A moment hierarchy for spins 1/2 on a gyroelongated square cupola

All 20 sites have spin s = 1/2. H = Σ J Sᵢ·Sⱼ over 44 bonds:
J = 1 on the path 1–2–…–16, 1–8, 1–9, 1–10, 1–17, 2–10, 2–11, 2–17, 3–11, 3–12, 3–18, 4–12, 4–13, 4–18, 5–13, 5–14, 5–19, 6–14, 6–15, 6–19, 7–15, 7–16, 7–20, 8–16, 8–20, 9–16, 17–18, 17–20, 18–19, 19–20
It has 1,048,576 states and 8 site symmetries. Enclose its ground-state energy E₀.

Bounds are rounded outwards (lower ones down, upper ones up). Gaps and percentages come from the printed bounds.

Luttinger–Tisza. As a matrix, J + diag(μ) ⪰ 0 for μ = 2.42 on {1…8}, 1.79 on {9,11,13,15}, 2.39 on {10,12,14,16} and 3.28 on {17,18,19,20}. Then H + ½Σ μSᵢ² is a sum of squares, and E₀ ≥ −½Σ μ s(s+1) = −½(8×2.42×0.75 + 4×1.79×0.75 + 4×2.39×0.75 + 4×3.28×0.75) ≥ −18.450. With s² instead, unentangled states have ⟨H⟩ ≥ −6.150.

Or split H into solvable pieces and their symmetry images, and add up the minima. S(A) sums the spins on the sites A:
  S₁₀·S(1,2,9,11) ≥ −(1/2)×(2 + 1) = −1.5; likewise S₁₂·S(3,4,11,13), S₁₄·S(5,6,13,15) and S₁₆·S(7,8,9,15)
  S(17,19)·S(18,20) ≥ −1×(1 + 1) = −2
  0.5 S(1,2,17)² ≥ 0.5×(1/2)×(3/2) = 0.375; likewise S(3,4,18)², S(5,6,19)² and S(7,8,20)²
  0.5 S(1,8,9)² ≥ 0.5×(1/2)×(3/2) = 0.375; likewise S(2,3,11)², S(4,5,13)² and S(6,7,15)²
Subtract the squares' s(s+1) terms, 12×0.75 = 9. So E₀ ≥ −4×1.5 − 2 + 4×0.375 + 4×0.375 − 9 = −14. Luttinger–Tisza's optimum would make S(17,19)·S(18,20) ≈ −2.89, below its minimum.

Singlets on 1–17, 2–11, 3–18, 4–12, 5–19, 6–15, 7–20, 8–16, 9–10, 13–14 give E₀ ≤ −10×0.75 = −7.5.

Matrix-product states of spin 0 keeping 10, 30, 100 and 252 multiplets (4 s) certify E₀ ≤ −10.245, −10.411, −10.448 and −10.448. From below, minimize ⟨H⟩ over moments that obey ⟨O†O⟩ ≥ 0 for O in a growing span of operators, and two commutator conditions that any ground state meets. Quadratics are Sᵢ·Sⱼ, Sᵢ×Sⱼ and the symmetric traceless tensors SᵢᵃSⱼᵇ. Gaps are relative to the best trial energy, −10.448:
  the identity and the 20 spins, which is Luttinger–Tisza with the best μ (31 moments, <0.1 s): E₀ ≥ −18.399, gap 76%
  + quadratics on the 44 bonds (353 moments, 0.2 s): E₀ ≥ −11.416, gap 9.3%
  + quadratics on 106 pairs within distance 2 (1409 moments, 2 s): E₀ ≥ −11.193, gap 7.1%
  + quadratics on all 190 pairs (1929 moments, 9 s): E₀ ≥ −10.979, gap 5.1%
  + ⟨[H, Sᵢ·Sⱼ×Sₖ]⟩ = 0 (1929 moments, 9 s): E₀ ≥ −10.940, gap 4.7%
  + ⟨[O†, [H, O]]⟩ ≥ 0 (1929 moments, 34 s): E₀ ≥ −10.875, gap 4.1%
So −0.5438 ≤ E₀/20 ≤ −0.5224. Entanglement gains at least −6.15 + 10.448 = 4.298, and the enclosure's width, 0.427, is 9.9% of that.

The quadratics gain 7.42 in reaching −10.979. That bound falls to −11.157 (2% of the gain lost) without Sᵢ·Sⱼ, falls to −11.185 (3% of the gain lost) without Sᵢ×Sⱼ and falls to −11.011 (under 1% of the gain lost) without the tensors.

Uncertified mean ⟨Sᵢ·Sⱼ⟩ in the last relaxation (trial state in brackets), for 60 of the 190 pairs:
  distance 1: −0.125 (−0.047) on 4 pairs like 1–2, −0.448 (−0.545) on 4 pairs like 1–8, −0.104 (−0.056) on 8 pairs like 1–9, −0.180 (−0.145) on 8 pairs like 1–10, −0.233 (−0.228) on 8 pairs like 1–17, −0.359 (−0.384) on 8 pairs like 9–10, −0.393 (−0.394) on 4 pairs like 17–18
  distance 2: 0.024 (0.026) on 8 pairs like 1–3
  distance 3: −0.042 (−0.070) on 4 pairs like 1–4
  distance 4: 0.019 (0.065) on 4 pairs like 1–5
The pieces' gap of 34% arises as the trial state's unrounded correlations give S₁₀·S(1,2,9,11) ≈ −1.06 against −1.5, S(17,19)·S(18,20) ≈ −1.58 against −2, 0.5 S(1,2,17)² ≈ 0.62 against 0.375 and 0.5 S(1,8,9)² ≈ 0.47 against 0.375.

With ⟨H⟩ at most the trial energy, quadratics and commutators certify that in any ground state ⟨Sᵢ·Sⱼ⟩, averaged over the 4 pairs like 1–2, is in [−0.457, 0.147], which leaves its sign open. Likewise S(S+1) ≤ 3.1, so the total spin is at most 1.